Raising a lower bound with cutting planes, one fixed square at a time: the π electrons of the molecule CC=NO

The molecule C₂H₅NO (SMILES CC=NO, with its heavy atoms numbered from the left). Bond lengths in Å: C2–N 1.26. We keep 4 electrons in 3 localized RHF/6-31G orbitals, and freeze the other 28. Filled in the mean field: 1 = p(O), 2 = π(C2–N). Empty: 3 = π*(C2–N).

Let a_p and b_p remove an up and a down electron from orbital p, and E_pq = a_p†a_q + b_p†b_q. Then H = Σ h_pq E_pq + ½ Σ (pq|rs) (E_pq E_rs − δ_qr E_ps) is defined by these rounded integrals, with h_pq = h_qp and (pq|rs) = (qp|rs) = (rs|pq). Any others are set to zero. That can drop small repulsion integrals, apart from their mean field, which we add to h. With that and the rounding, this H is only a model of the active space. Energies are in millihartree.
h11 = −1855, h22 = −1543, h33 = −1164, h12 = −103, h13 = −45, h23 = 162
(11|11) = 758, (11|22) = 287, (11|33) = 291, (22|22) = 507, (22|33) = 504, (33|33) = 531
(12|12) = 5, (13|13) = 21, (23|23) = 157
(11|12) = 9, (11|13) = 83, (11|23) = −56, (22|12) = 4, (22|13) = −31, (22|23) = −49, (33|13) = −33, (33|23) = −14
(12|23) = −23, (13|23) = −9

E₀ is the lowest energy of this finite-basis H for 4 electrons with total spin 0. ⟨H⟩ is linear in the moments γ_pq = ⟨E_pq⟩ and Γ(pq|rs) = ⟨E_pq E_rs⟩ − δ_qr γ_ps, the spin-free one- and two-electron reduced density matrices (RDMs). As H is real, we can take the state to be real, with γ_pq = γ_qp and Γ(pq|rs) = Γ(rs|pq) = Γ(qp|sr). Minimizing ⟨H⟩ over all values of the moments that meet a chosen set of necessary conditions is a semidefinite program, and gives a lower bound (the variational 2-RDM method, or bootstrap).

Our operators are the excitations E_pq, the triplet excitations M_pq = √6 b_p†a_q, the singlet pairs S_pq = b_q a_p + b_p a_q, the triplet pairs T_pq = √6 a_q a_p, the hole pairs S† and T†, and c_p = √2 a_p and c†. The square roots only clear fractions. Averaging a state over all directions of its spin leaves γ and Γ unchanged, so we always do so, for trial states too. Then γ and Γ determine the averages of our operators' products. Normal ordering gives
⟨E_pq†E_rs⟩ = δ_pr γ_qs + Γ(qp|rs)
⟨M_pq†M_rs⟩ = 3δ_pr γ_qs − Γ(qp|rs) − 2Γ(qs|rp)
⟨S_pq†S_rs⟩ = Γ(pr|qs) + Γ(ps|qr)
⟨T_pq†T_rs⟩ = Γ(pr|qs) − Γ(ps|qr)
⟨c_p†c_q⟩ = γ_pq
For holes, replace γ_pq by 2δ_pq − γ_pq, and add 2δ_pq w_rs + 2δ_rs w_pq − δ_ps w_rq − δ_rq w_ps to each Γ(pq|rs), where w = δ − γ.

The N-representability conditions that we impose are:
- Sum rules, two for the number of electrons and one for the total spin: R = Σ γ_pp − 4, R_pq = Σ_r Γ(pq|rr) − 3γ_pq and V_pq = Σ_r Γ(pr|rq) are zero.
- Box bounds: 0 ≤ γ_pp ≤ 2, 0 ≤ Γ(pp|qq) ≤ 4, and any other γ is within ±1 and Γ within ±2.
- ⟨A†A⟩ ≥ 0 for each single operator A above.
- The square O†O has ⟨O†O⟩ ≥ 0 for every real combination O of the operators in a chosen basis, so that their moment matrix ⟨A†B⟩ is positive semidefinite. It has a block for each type of operator, and the constant 1 counts as type E. Complete blocks give the P (S, T), Q (S†, T†) and G (E, M) conditions. With only two holes, Q alone would already be exact.

This H is small enough to diagonalize, so we do that first. To make a trial state, we take the main kets of the exact lowest state, and optimize and round their amplitudes. This trial state, which we don't normalize, gives an upper bound. In its kets, pq creates the singlet pair a_p†b_q† + a_q†b_p†, and pp creates a_p†b_p†.
ψ = 200|11 22⟩ − 41|11 33⟩ − 6|12 33⟩ − 3|22 33⟩ + 2|11 23⟩
Its energy is U ≈ −4425.777, and its correlation energy, counted from its first ket, is 33. The orbitals hold 2.00, 1.92 and 0.08 electrons. By the gap we mean U minus the lower bound, and by a gain or loss a rise or fall of the lower bound. We also solve with complete blocks beforehand, and use that bound and E₀ to judge our progress and decide when to stop.

We start with an empty basis. The bound is then −5893.

Instead of enlarging the basis, we now add cutting planes: single conditions ⟨O†O⟩ ≥ 0, in which O has up to 3 terms with fixed coefficients. The problem is then a linear program. The most violated cut on a few operators is the lowest eigenvector of their moment matrix at the minimizer. We also try 1 − θ times that matrix plus θ times the trial state's, which favours an O that nearly annihilates ψ. The eigenvectors are scaled and rounded to integers.

If the square averages to −v at the minimizer and to s in ψ, then moving the minimizer a fraction v/(v + s) of the way to ψ satisfies the cut. So its gain has the ceiling gap × v/(v + s). At each step we search all the operators, in the basis or not, for small sets that give a violated cut, and shortlist up to ten by cheap estimates that use ψ. We make their cuts for θ = 0, 0.5, 0.8 and 0.95, and discard any that the minimizer satisfies. We try the rest by solving again, and keep the best. Those that we show or work through are picked afterwards: the winner, and a random sample that favours cuts from the same set. Choices are made before rounding, and ties or very near ties are broken arbitrarily. Gains, losses and computed bounds follow from the rounded gaps, so a very small gain or loss shows as zero. Moments, matrix entries, weights and other diagnostics are each rounded from unrounded values, so they can disagree in the last digits, or show as zero when small. Numbers are computed in floating point unless they are called proved. Proved bounds are rounded outwards, and the windows between them come from the printed numbers, as do percentages. By the minimizer we mean the optimal moments, taken near their analytic centre if they aren't unique.

The dual solution is a certificate: it writes ⟨H⟩ as the bound plus nonnegative terms, such as weighted squares. A term's slack is its value in ψ, so the slacks add up to the gap and show where the bound, or ψ, falls short. In a tight certificate, an operator's square can therefore have a large weight only if the operator nearly annihilates ψ. A certificate's split into squares isn't unique, so squares that we quote in different places can come from different splits.

Step 1. The gap is 1467. We try 10 cuts, and show 4.
The minimizer has Γ(11|13) = −2 (0.00 in ψ; coefficient 166 in ⟨H⟩, counting every term with this moment) and Γ(13|33) = 2 (0.00 in ψ; coefficient −66 in ⟨H⟩). For A = M11, B = M13 and C = M33,
⟨A†A⟩ = 3γ11 − 3Γ(11|11) = 0
⟨A†B⟩ = 3γ13 − 3Γ(11|13) = 8, ⟨B†B⟩ = 3γ33 − 2Γ(11|33) − Γ(13|31) = 0
⟨A†C⟩ = −Γ(11|33) − 2Γ(13|31) = 0, ⟨B†C⟩ = −3Γ(13|33) = −6, ⟨C†C⟩ = 3γ33 − 3Γ(33|33) = 0
In ψ, these entries are 0.01; 0, 0.01; 0, 0.00, 0.00.
θ | O | ⟨O†O⟩ | in ψ | ceiling | gain
0 | 2A − 2B − C | −88 | <0.1 | 1467 | 409
0 | M11 − M13 | −16 | <0.1 | 1467 | 564
0.95 | 4 S23 + 3 S33 − S12 | −134 | 2.6 | 1439 | 197
0.5 | S11† + S13† | −11 | <0.1 | 1467 | 564
We keep the square of M11 − M13. Since M13 puts an electron into the nearly full p(O), it nearly annihilates ψ, and its square averages to only 0.0065 there.

Step 2. The gap is 903. We try 20 cuts, and show 3.
Terms with most slack, taking at most one from each block: 157(2 + Γ(23|23)) has 252; 70(2 + Γ(23|33)) has 140; 98(1 − γ12) has 97.
The minimizer has Γ(12|32) = 2 (0.00 in ψ; coefficient −46 in ⟨H⟩) and Γ(23|33) = −2 (0.00 in ψ; coefficient −28 in ⟨H⟩). For A = E12, B = E23 and C = E33,
⟨A†A⟩ = γ22 + Γ(12|21) = 0
⟨A†B⟩ = Γ(12|32) = 2, ⟨B†B⟩ = γ33 + Γ(23|32) = 0
⟨A†C⟩ = Γ(12|33) = 2, ⟨B†C⟩ = Γ(23|33) = −2, ⟨C†C⟩ = γ33 + Γ(33|33) = 0
In ψ, these entries are 0.00; 0, 0.08; 0.03, 0.00, 0.17.
θ | O | ⟨O†O⟩ | in ψ | ceiling | gain
0 | A − B − C | −12 | 0.2 | 888 | 288
0 | 2 M23 − M32 | −18 | 2.0 | 813 | 235
0.95 | 5 S12† − 5 S23† − S33† | −276 | 2.5 | 895 | 114
We keep the square of E12 − E23 − E33. Since E23 puts an electron into the nearly full π(C2–N), it nearly annihilates ψ, and its square averages to only 0.083 there.

Step 3. The gap is 615. We try 14 cuts, and show 5.
Terms with most slack: 157(2 + Γ(23|23)) has 252; 33(2 + Γ(13|32)) has 65.
The minimizer has Γ(23|23) = −2 (−0.39 in ψ; coefficient 157 in ⟨H⟩). For A = M23 and B = M32,
⟨A†A⟩ = 3γ33 − 2Γ(22|33) − Γ(23|32) = 0
⟨A†B⟩ = −3Γ(23|23) = 6, ⟨B†B⟩ = 3γ22 − 2Γ(22|33) − Γ(23|32) = 6
In ψ, these entries are 0.25; 1.18, 5.75.
θ | O | ⟨O†O⟩ | in ψ | ceiling | gain
0 | 2A − B | −18 | 2.0 | 554 | 236
0.8 | 3A − B | −30 | 0.9 | 597 | 262
0.95 | 4A − B | −42 | 0.3 | 611 | 266
0.5 | 2 E23 + E32 | −6.0 | 0.68 | 552 | 236
0.8 | 3 S33 + S22 | −20 | 0.6 | 597 | 262
We keep the square of 4 M23 − M32. To see why M23 and M32 go together, note that M23|11 33⟩ = −M32|11 22⟩. These kets have amplitudes −41 and 200 in ψ, so they cancel in M23 − 0.2 M32. Its square averages to 0.0053 in ψ, against 0.25 for M23 alone.

Step 4. The gap is 349. We try 12 cuts, and show 7.
Terms with most slack: 23(2 + Γ(13|32)) has 46; 21(2 − Γ(12|23)) has 43.
The minimizer has Γ(23|33) = −2 (0.00 in ψ; coefficient −28 in ⟨H⟩) and Γ(13|23) = 2 (0.06 in ψ; coefficient −18 in ⟨H⟩). For A = S12†, B = S23† and C = S33†,
⟨A†A⟩ = 2 − γ11 − γ22 + Γ(11|22) + Γ(12|21) = 0
⟨A†B⟩ = −γ13 + Γ(12|23) + Γ(13|22) = 4, ⟨B†B⟩ = 2 − γ22 − γ33 + Γ(22|33) + Γ(23|32) = 0
⟨A†C⟩ = 2Γ(13|23) = 4, ⟨B†C⟩ = −2γ23 + 2Γ(23|33) = −4, ⟨C†C⟩ = 4 − 4γ33 + 2Γ(33|33) = 2.67
In ψ, these entries are 0.0034; −0.0011, 0.0004; 0.115, −0.038, 3.83.
θ | O | ⟨O†O⟩ | in ψ | ceiling | gain
0 | A − B − C | −21 | 3.5 | 299 | 76
0.5 | 2A − 2B − C | −61 | 3.2 | 332 | 125
0.95 | 5A − 5B − C | −277 | 2.5 | 346 | 114
0.95 | M12 − M21 − M23 | −32 | 0.5 | 344 | 40
0.5 | S12 − S23 − S33 | −21 | 1.8 | 321 | 94
0 | S12† − S23† | −8.0 | 0.01 | 349 | 82
0.8 | S13† + S23† | −4.0 | <0.01 | 349 | 29
We keep the square of 2 S12† − 2 S23† − S33†.

Step 5. The gap is 223.7. We try 13 cuts, and show 6.
Terms with most slack: 57(1 − γ12) has 57; 21(2 + Γ(13|13)) has 41; 14(2 − Γ(12|31)) has 28.
The minimizer has γ12 = 1 (0.01 in ψ; coefficient −206 in ⟨H⟩). For A = c1† and B = c2†,
⟨A†A⟩ = 2 − γ11 = 0
⟨A†B⟩ = −γ12 = −1, ⟨B†B⟩ = 2 − γ22 = 0
In ψ, these entries are 0.00; −0.01, 0.08.
θ | O | ⟨O†O⟩ | in ψ | ceiling | gain
0 | A + B | −2.0 | 0.06 | 217 | 55.8
0.95 | 2A + B | −4.0 | 0.04 | 221 | 64.5
0.5 | 2 E13 + 2 E23 + E31 | −30 | 2.3 | 208 | 48.2
0 | 2 E21 − E22 | −8.0 | 4.1 | 148 | 20.0
0.8 | M12 − M21 − M23 | −31 | 0.5 | 220 | 26.2
0.8 | S13† + S23† | −4.0 | <0.01 | 224 | 13.5
We keep the square of 2 c1† + c2†.

Step 6. The gap is 159.2. We try 17 cuts, and show 7.
The minimizer has Γ(13|13) = −2 (−0.03 in ψ; coefficient 21 in ⟨H⟩). For A = M13 and B = M31,
⟨A†A⟩ = 3γ33 − 2Γ(11|33) − Γ(13|31) = 0
⟨A†B⟩ = −3Γ(13|13) = 6, ⟨B†B⟩ = 3γ11 − 2Γ(11|33) − Γ(13|31) = 6
In ψ, these entries are 0.006; 0.086, 5.75.
θ | O | ⟨O†O⟩ | in ψ | ceiling | gain
0 | 2A − B | −18 | 5.4 | 122 | 31.5
0.8 | 4A − B | −42 | 5.2 | 142 | 36.7
0.95 | 12A − B | −138 | 4.6 | 154 | 40.2
0.8 | 2 E13 + 2 E23 + E31 | −30 | 2.3 | 148 | 29.2
0.95 | S11† − S12† + S22† | −16 | 0.2 | 157 | 20.0
0.95 | 3 S11† + 3 S22† + S33† | −95 | 0.4 | 159 | 13.2
0.95 | 12 S11† + S33† | −92 | 2.6 | 155 | 40.2
We keep the square of 12 M13 − M31.

Step 7. The gap is 119.0. We try 11 cuts, and show 6.
Terms with most slack: 14(2 − Γ(12|31)) has 28; 10(2 − Γ(12|22)) has 20; 10(2 + Γ(13|32)) has 20.
The minimizer has Γ(12|33) = −2 (0.03 in ψ; coefficient 0 in ⟨H⟩) and Γ(13|32) = −2 (−0.01 in ψ; coefficient −18 in ⟨H⟩). For A = S13, B = S23 and C = S12,
⟨A†A⟩ = Γ(11|33) + Γ(13|31) = 0
⟨A†B⟩ = Γ(12|33) + Γ(13|32) = −4, ⟨B†B⟩ = Γ(22|33) + Γ(23|32) = 0
⟨A†C⟩ = Γ(11|23) + Γ(12|31) = 1, ⟨B†C⟩ = Γ(12|23) + Γ(13|22) = 2.12, ⟨C†C⟩ = Γ(11|22) + Γ(12|21) = 2
In ψ, these entries are 0.08; 0.013, 0.00; 0.02, 0.00, 1.92.
θ | O | ⟨O†O⟩ | in ψ | ceiling | gain
0 | 2A + 2B − C | −42 | 2.3 | 113 | 23.2
0.8 | 3A + 3B − C | −89 | 2.8 | 115 | 22.0
0.95 | A + B | −8.0 | 0.11 | 117 | 17.1
0.5 | M12 + M13 | −6.0 | 0.01 | 119 | 14.0
0 | M12 + M22 − M33 | −24 | <0.1 | 119 | 39.1
0 | S11† − S12† + S22† | −16 | 0.2 | 118 | 19.9
We keep the square of M12 + M22 − M33.

Step 8. The gap is 79.9. We try 14 cuts, and show 7.
Terms with most slack: 14(2 − Γ(12|31)) has 28; 5.0(2 + Γ(12|12)) has 10.
The minimizer has Γ(23|33) = −2 (0.00 in ψ; coefficient −28 in ⟨H⟩). For A = E23, B = E32 and C = E33,
⟨A†A⟩ = γ33 + Γ(23|32) = 0.32
⟨A†B⟩ = Γ(23|23) = −0.82, ⟨B†B⟩ = γ22 + Γ(23|32) = 1.35
⟨A†C⟩ = Γ(23|33) = −2, ⟨B†C⟩ = γ23 + Γ(23|33) = −3, ⟨C†C⟩ = γ33 + Γ(33|33) = 1.30
In ψ, these entries are 0.08; −0.39, 1.92; 0.00, 0.01, 0.17.
θ | O | ⟨O†O⟩ | in ψ | ceiling | gain
0 | A + B + C | −8.7 | 1.4 | 69 | 9.8
0.8 | 2A + 2C + B | −23 | 1.4 | 75 | 6.9
0.95 | 4A + 2C + B | −39 | 0.8 | 78 | 6.8
0.95 | 19 E13 + 3 E33 + E32 | −22 | 6.5 | 62 | 0.6
0.5 | M12 + M13 | −5.0 | 0.01 | 80 | 11.8
0 | M12 − M21 − M23 | −24 | 0.5 | 78 | 14.9
0.95 | 2 S11† + S22† | −16 | 0.2 | 79 | 10.0
We keep the square of M12 − M21 − M23.

Step 9. The gap is 65.0. We try 11 cuts, and show 6.
The minimizer has Γ(23|33) = −2 (0.00 in ψ; coefficient −28 in ⟨H⟩) and Γ(23|23) = −2 (−0.39 in ψ; coefficient 157 in ⟨H⟩). For A = S22, B = S23 and C = S33,
⟨A†A⟩ = 2Γ(22|22) = 1.43
⟨A†B⟩ = 2Γ(22|23) = 0, ⟨B†B⟩ = Γ(22|33) + Γ(23|32) = 0.33
⟨A†C⟩ = 2Γ(23|23) = −4, ⟨B†C⟩ = 2Γ(23|33) = −4, ⟨C†C⟩ = 2Γ(33|33) = 2.57
In ψ, these entries are 3.83; 0.04, 0.00; −0.785, −0.01, 0.17.
θ | O | ⟨O†O⟩ | in ψ | ceiling | gain
0 | A + B + C | −12 | 2.5 | 54 | 22.8
0.5 | 2B + 2C + A | −35 | 1.5 | 62 | 17.2
0.95 | 4B + 4C + A | −112 | 0.3 | 65 | 5.8
0.5 | M11 + M21 | −9.1 | 0.18 | 64 | 3.8
0.5 | M12 + M13 | −5.0 | 0.01 | 65 | 11.7
0.95 | S12† − S13† | −3.3 | <0.01 | 65 | 11.7
We keep the square of S22 + S23 + S33.

Step 10. The gap is 42.2. We try 6 cuts, and show 3.
The minimizer has Γ(11|12) = 2 (0.01 in ψ; coefficient 18 in ⟨H⟩) and Γ(12|12) = 1.33 (0.01 in ψ; coefficient 5 in ⟨H⟩). For A = M11, B = M12 and C = M21,
⟨A†A⟩ = 3γ11 − 3Γ(11|11) = 0
⟨A†B⟩ = 3γ12 − 3Γ(11|12) = −6, ⟨B†B⟩ = 3γ22 − 2Γ(11|22) − Γ(12|21) = 0
⟨A†C⟩ = −3Γ(11|12) = −6, ⟨B†C⟩ = −3Γ(12|12) = −3.99, ⟨C†C⟩ = 3γ11 − 2Γ(11|22) − Γ(12|21) = 0
In ψ, these entries are 0.01; 0.00, 0.00; −0.04, −0.02, 0.24.
θ | O | ⟨O†O⟩ | in ψ | ceiling | gain
0 | A + B + C | −32 | 0.1 | 42 | 6.6
0.95 | M11 + M12 | −12 | <0.1 | 42 | 5.0
0.95 | S11† − S12† | −8.0 | 0.01 | 42 | 5.0
We keep the square of M11 + M12 + M21.

Step 11. The gap is 35.6. We try 17 cuts, and show 7.
Terms with most slack: the square of S22 + S23 + S33 with weight 3.9 has 10; the square of S12† − S23† − 0.5 S33† with weight 8.7 has 7; the square of E12 − E23 − E33 with weight 26 has 5.
The minimizer has Γ(11|23) = −2 (0.03 in ψ; coefficient −112 in ⟨H⟩). For A = M21 and B = M31,
⟨A†A⟩ = 3γ11 − 2Γ(11|22) − Γ(12|21) = 0
⟨A†B⟩ = −2Γ(11|23) − Γ(12|31) = 3.25, ⟨B†B⟩ = 3γ11 − 2Γ(11|33) − Γ(13|31) = 6
In ψ, these entries are 0.24; −0.05, 5.75.
θ | O | ⟨O†O⟩ | in ψ | ceiling | gain
0 | 2A − B | −7.0 | 6.9 | 17.9 | 1.5
0.5 | 3A − B | −14 | 8.2 | 22.5 | 2.0
0.8 | 6A − B | −33 | 15 | 24.5 | 2.4
0.8 | 4 E23 + 1 | −6.3 | 2.4 | 25.8 | 3.8
0.8 | 7 E23 + E11 | −24 | 8.5 | 26.3 | 3.0
0 | 2 M13 + M32 | −18 | 5.1 | 27.7 | 1.0
0.8 | 7 c2† − c3† | −11 | 6.2 | 22.8 | 2.4
We keep the square of 4 E23 + 1.

Steps 12 to 22, showing only what we keep:
step | gap | θ | O | ⟨O†O⟩ | in ψ | ceiling | gain
12 | 31.8 | 0.95 | 5 S22† + S33† | −13 | <0.1 | 32 | 1.1
13 | 30.7 | 0.95 | 14 E13 − 1 | −27 | 1.4 | 29.2 | 1.9
14 | 28.84 | 0 | M11 + M12 | −6.1 | 0.01 | 28.8 | 1.01
15 | 27.83 | 0.5 | 4 M12 + 4 M13 + M32 | −34 | 4.5 | 24.6 | 0.24
16 | 27.59 | 0.8 | 12 E23 + 3 E32 + E11 | −31 | 5.8 | 23.2 | 1.55
17 | 26.04 | 0 | M12 + M13 | −2.0 | 0.01 | 25.9 | 3.41
18 | 22.63 | 0.5 | 3 S22† + S33† | −2.3 | 0.57 | 18.1 | 2.96
19 | 19.67 | 0.8 | 40 S11† + S33† | −9.4 | 0.61 | 18.5 | 1.13
20 | 18.54 | 0.8 | 5 T23 − T13 | −0.69 | 0.030 | 17.8 | 1.42
21 | 17.12 | 0 | 2 M22 + M13 + M23 | −4.0 | 0.16 | 16.5 | 0.83
22 | 16.29 | 0.8 | 13 E13 + 1 | −6.4 | 1.4 | 13.4 | 1.16

With 22 cuts, the bound is −4440.91 and the gap is 15.13. We stop here to keep the program small. These are the cuts' weights in the final certificate, and what each is now worth:
step | gain when added | weight now | loss if removed now
1 | 564 | 39 | 598
2 | 288 | 26 | 192.0
3 | 266 | 5.4 | 2.03
4 | 125 | 1.4 | 25.1
5 | 64.5 | 0 | 0.00
6 | 40.2 | 0 | 0.00
7 | 39.1 | 2.4 | 52.7
8 | 14.9 | 0.83 | 8.54
9 | 22.8 | 0 | 0.00
10 | 6.6 | 0 | 0.00
11 | 3.8 | 0 | 0.00
12 | 1.1 | 0.43 | 0.15
13 | 1.9 | 0 | 0.00
14 | 1.01 | 0.76 | 0.86
15 | 0.24 | 0.30 | 1.81
16 | 1.55 | 0.21 | 5.72
17 | 3.41 | 0 | 0.00
18 | 2.96 | 0.29 | 0.16
19 | 1.13 | 0.13 | 2.12
20 | 1.42 | 2.1 | 1.22
21 | 0.83 | 0.68 | 1.99
22 | 1.16 | 0.20 | 1.16
Putting the cuts' terms into the basis instead (28 more operators), so that the solver can choose the coefficients, leaves a gap of 0.017.

Completing every block, which gives all of P, Q and G, would leave a gap of 0.017. Adding the T1 and T2 conditions as well, ⟨O†O + OO†⟩ ≥ 0 for every cubic O, would leave 0.017.

For a proof in whole numbers, we take the conditions that we chose, and leave out operators or split blocks wherever that loses little. We then search for whole numbers near their sum-of-squares certificate for 100⟨H⟩, by lattice reduction and simulated annealing, having found nothing good enough for 2⟨H⟩, 4⟨H⟩, 10⟨H⟩, 20⟨H⟩ or 40⟨H⟩.

Single squares, with |O|² = O†O: 2546|E12 − E23 − E33|² + 21|12 E23 + 3 E32 + E11|² + 20|13 E13 + 1|² + 3867|M11 − M13|² + 460|4 M23 − M32|² + 82|M12 − M21 − M23|² + 243|M12 + M22 − M33|² + 76|M11 + M12|² + 30|4 M12 + 4 M13 + M32|² + 70|2 M22 + M13 + M23|² + 18268|S23†|² + 4465|S13†|² + 134|2 S12† − 2 S23† − S33†|² + 109|3 S22† + S33†|² + 92|5 S22† + S33†|² + 13|40 S11† + S33†|² + 213|5 T23 − T13|²
Sum rules: −73655 R + 11224 R11 + 7018 R12 − 4040 R13 + 18866 R22 − 9918 R23 + 22032 R33 − 3116 V11 − 4762 V12 − 2562 V13 + 1491 V22 + 958 V23 + 2001 V33
Subtract the averages of all these from 100⟨H⟩. For example, these coefficients of 100⟨H⟩ split as follows:
γ12: −20600 = 456 (single squares) − 21054 (sum rules) − 2 (remainder)
γ23: 32400 = 2648 (single squares) + 29754 (sum rules) − 2 (remainder)
Γ(11|23): −11200 = −1290 (single squares) − 9918 (sum rules) + 8 (remainder)
Γ(12|21): 500 = 2119 (single squares) − 1625 (sum rules) + 6 (remainder)
Γ(13|31): 2100 = 3215 (single squares) − 1115 (sum rules)
Γ(22|23): −9800 = −840 (single squares) − 8960 (sum rules)
Γ(23|23): 15700 = 15700 (single squares)
The remainder is −439966 − 2068γ11 − 2γ12 − 2γ13 − 2γ23 + 8Γ(11|23) + 8Γ(12|12) + 6Γ(12|21) + 2Γ(12|22) − 2Γ(12|23) + 2Γ(12|31) − 2Γ(12|33) + 20Γ(13|13) − 8Γ(13|23) + 2Γ(13|33) + 891Γ(22|33) − 4Γ(23|33) + 4Γ(33|33), which by the box bounds is at least −444236.
So E₀ ≥ −444236/100. The computed bound was −4440.91, so this shorter proof gives up 1.45.

With the trial state, we have proved −4442.36 ≤ E₀ ≤ −4425.77, a window of 16.59, or 50% of ψ's correlation energy. Our earlier diagonalization gave E₀ ≈ −4425.79, so the lower bound is off by 16.57 and the upper by 0.02.